How a Zeeman field on C6 polarizes the rest of [4]radialene

[4]Radialene, C₈H₈, is the planar ring C(CH₂)–C(CH₂)–C(CH₂)–C(CH₂), numbered 1 to 4 in that order, with C5 on C1, C6 on C2, C7 on C3 and C8 on C4. The ring atoms lie on a circle in the yz plane, with z pointing from its centre to C1 and numbers increasing from +z towards +y, and outside bonds are radial (120° angles within substituents). Its bonds, and their symmetric copies, are C1–C2 = 1.50, C1–C5 = 1.34 and C–H = 1.09 Å. Ĥ is the Coulomb Hamiltonian of 8 π electrons (48 more are frozen) in 8 orbitals: π₁² π₂² π₃² π₄² of Hartree–Fock (RHF) in cc-pVDZ, and the 4 virtual π combinations closest to the STO-3G space. Its rounded integrals define a finite-basis problem, not the continuum one. Energies are in Eh, with totals counted from E(RHF) = −307.511 Eh. The Fock levels are π₁ −0.514, π₂ −0.371, π₃ −0.371, π₄ −0.297, π₅ 0.155, π₆ 0.293, π₇ 0.293 and π₈ 0.483. Percentages are uncertified weights of vectors in excitations i → a of the RHF determinant (only the largest are listed).

ψ is the lowest of 492 ¹Ag states (in D₂h), with energy E₀. Let O_b be the π spin S_z on atom b, in Löwdin-orthogonalized projections of the valence STO-3G functions. Adding −εO_a to Ĥ, where a is C6, changes ⟨O_b⟩ by εR_b to first order. Bound R_b, first when b is C5. Bounds are rounded outwards. Widths are taken from the printed bounds; other table entries, intermediate steps and diagnostics use unrounded values.

As an exception, the self-response's ratio to the uncoupled one comes from the printed numbers. Its range is rounded outwards.

R_b = 2⟨f|K⁻¹|g⟩, where K = Ĥ − E₀, and f and g are O_aψ and O_bψ, both triplets. An untimed diagonalization, then verified, supplies ψ and the gap in K ⪰ Δ for each symmetry in which f has a part:
symmetry | states | lowest state | Δ | f consists of | ‖f‖ | ‖g‖ | ⟨f, g⟩
³Ag | 584 | 65% π₄ → π₅ | 0.153 | 44% π₂ → π₆ and 27% π₄ → π₅ | 0.2948 | 0.2948 | −0.0188
³B₂u | 592 | 48% π₂ → π₅ | 0.198 | 35% π₂ → π₅ and 31% π₄ → π₆ | 0.2898 | 0 | 0

For any x and y, with residuals r = f − Kx and s = g − Ky, J = ⟨f, y⟩ + ⟨x, s⟩ is off by ⟨r|K⁻¹|s⟩. As ‖2K⁻¹ − 1/Δ‖ ≤ 1/Δ, R_b lies in 2J + (⟨r, s⟩ ± ‖r‖‖s‖)/Δ, summed over symmetries (Barnsley–Robinson). With x = y = 0 this is (−0.01877 ± 0.2948×0.2948)/0.153 ≈ [−0.70, 0.45]. Taking x = f/ω, with f's mean excitation energy ω = 0.205 and 0.212, and y likewise, gives −0.3582 + (−0.002632 ± 0.1069×0.1069)/0.153 ≈ [−0.46, −0.30]. Later rows make J stationary in larger spaces: the span of O_cψ over all atoms c, or excitations of the determinant. Widths are relative to the uncertified R_b = −0.393.
x and y | dimension | ms | 2J | centre shift | ± | R_b | relative width | R_a
x = y = 0 | 0 | 4 | 0 | −0.123 | 0.568 | [−0.70, 0.45] | 293% | [0.00, 1.99]
x ∝ f, y ∝ g | 2 | 6 | −0.358 | −0.017 | 0.075 | [−0.46, −0.30] | 41% | [1.64, 1.87]
span of all O_cψ | 5 | 6 | −0.3812 | −0.0182 | 0.035 | [−0.435, −0.364] | 18% | [1.72, 1.83]
singles | 10 | 12 | −0.212 | −0.346 | 0.781 | [−1.34, 0.23] | 399% | [1.09, 3.72]
up to doubles | 88 | 8 | −0.219 | −0.355 | 0.78 | [−1.36, 0.21] | 399% | [1.14, 3.76]
up to triples | 376 | 14 | −0.377 | −0.078 | 0.147 | [−0.61, −0.30] | 79% | [1.69, 2.18]
up to quadruples | 800 | 17 | −0.38 | −0.067 | 0.121 | [−0.57, −0.32] | 64% | [1.71, 2.10]
up to quintuples | 1088 | 39 | −0.39254 | −0.00213 | 0.00396 | [−0.3987, −0.3907] | 2.0% | [1.749, 1.763]

Pooling the symmetries, with one gap and total norms, would make the doubles' interval 1.4 times as wide. The 5 vectors made from the correlated ψ give an interval 22 times narrower than the 88 excitations of the determinant.

For all atoms, beside the uncertified sum over uncoupled RHF orbitals:
b | bonds from C6 | ⟨f, g⟩ | uncoupled | x ∝ f, y ∝ g | span of all O_cψ | up to quintuples | first of all the trial spaces to fix the sign
C6 | 0 | 0.1709 | 0.416 | [1.64, 1.87] | [1.72, 1.83] | [1.749, 1.763] | x ∝ f, y ∝ g
C2 | 1 | −0.1497 | −0.324 | [−1.62, −1.25] | [−1.477, −1.405] | [−1.439, −1.427] | x ∝ f, y ∝ g
C1, C3 | 2 | 0.0079 | 0.005 | [0.08, 0.32] | [0.188, 0.233] | [0.2096, 0.2162] | x ∝ f, y ∝ g
C4 | 3 | −0.0025 | −0.002 | [−0.24, 0.13] | [−0.104, −0.032] | [−0.072, −0.060] | span of all O_cψ
C5, C7 | 3 | −0.0188 | −0.051 | [−0.46, −0.30] | [−0.435, −0.364] | [−0.3987, −0.3907] | x ∝ f, y ∝ g
C8 | 4 | 0.0029 | 0.001 | [−0.03, 0.21] | [0.06, 0.17] | [0.100, 0.114] | span of all O_cψ

The signs provably alternate with the number of bonds. By the best bounds on R_a, the self-response is 4.20 to 4.24 times the uncoupled one.